Two electrons in a tilted box with a barrier, in one dimension

Two electrons (ħ = m = 1) move in the continuum between hard walls at x = ±2, in the potential v(x) = 0.1x + 2χ[−0.5, 0.5], where χ is 1 on its interval and 0 elsewhere. They have the softened Coulomb repulsion w(r) = 2/√(r² + 0.0625). E is the lowest singlet, and E′ the lowest triplet.

Bounds, including those on w, one-electron levels and Onsager's cost, are rounded outwards (lower ones down, upper ones up). Tabulated gaps come from the printed numbers.

The lowest one-electron levels are:
orbital | free wavenumber | energy to first order in v | certified at least
1 | (1/4)π | 0.308 + 0.950 | 0.976
2 | (1/2)π | 1.234 + 0.182 | 1.402
3 | (3/4)π | 2.776 + 0.650 | 3.591
Dropping w gives E ≥ 2 × 0.976 = 1.952, and w ≥ w(4) ≥ 0.499 raises that to 2.451.

Onsager: w is positive definite, so the two electrons with countercharges 0.6 and 0.6 at −1 and 1 have energy ≥ 0, self-terms included. In place of their repulsion, v gains 0.6w(|x + 1|) + 0.6w(|x − 1|), at a cost of ½(2 + 0.6² + 0.6²)w(0) + 0.36w(2) ≤ 11.238. The new levels give E ≥ 2 × 4.504 − 11.238 = −2.230, worse than dropping w.

A preliminary trial state gives E ≤ 3.49. Bazley's inequality w ≥ P[P(w + c)⁻¹P]⁻¹P − c holds for any projection P and shift c > 0. If P keeps the orbital products with energy under the cutoff 3.49 + c, all others stay at or above 3.49, and a finite matrix gives the bound. For the orbitals (1,1) alone, ⟨w⟩ ≈ 3.209 would become 1/0.1806 − 3 ≈ 2.537 at c = 3. The cutoff 6.49 keeps six singlets and gives 3.484. The final trial state's main configurations in the first eight orbitals have these uncertified weights.
orbitals | energy | in that matrix's lowest state | in the final trial state
(1,1) | 2 × 0.976 = 1.952 | 0.4934 | 0.4901
(2,2) | 2 × 1.402 = 2.804 | 0.3098 | 0.3121
(1,2) | 0.976 + 1.402 = 2.378 | 0.1677 | 0.1680
(1,3) | 0.976 + 3.591 = 4.567 | 0.0281 | 0.0283
(2,3) | 1.402 + 3.591 = 4.993 | 0.0009 | 0.0009
(3,3) | 2 × 3.591 = 7.182 | left out | 0.0004
all others | – | 0.0001 | 0.0002

Rayleigh–Ritz gives upper bounds, and gaps are relative to w's effect, 1.53.
c | cutoff | states | lower | upper | gap | time
3 | 6.49 | 6 | 3.4843 | 3.4894 | 0.33% | 20 ms
10 | 13.49 | 15 | 3.48508 | 3.48542 | 0.022% | 30 ms
30 | 33.49 | 40 | 3.485192 | 3.485273 | 0.0053% | 30 ms
At the fixed cutoff 13.49, c = 0.5 gives 3.48445, c = 5 gives 3.48493, c = 10 gives 3.48508 and c = 11 gives only the omitted states' 13.49 − 11 = 2.49. Altogether 3.485192 ≤ E ≤ 3.485273. Even without w, the enclosures of the orbital energies would leave a gap of 7.6×10⁻⁵.

The same method encloses the other state.
state | bound without w | main orbitals and weight | lower | upper | minus E
lowest triplet | 2.378 | (1,2), 98% | 3.506630 | 3.506714 | [0.021357, 0.021522]

Other repulsions give:
w | E | E′ − E
0.2/√(r² + 0.0625) | [2.23149, 2.23160] | [0.26636, 0.26655]
0.5/√(r² + 0.0625) | [2.52901, 2.52916] | [0.14413, 0.14436]
1/√(r² + 0.0625) | [2.89181, 2.89194] | [0.06635, 0.06656]
3/√(r² + 0.0625) | [4.02425, 4.02431] | [0.00863, 0.00877]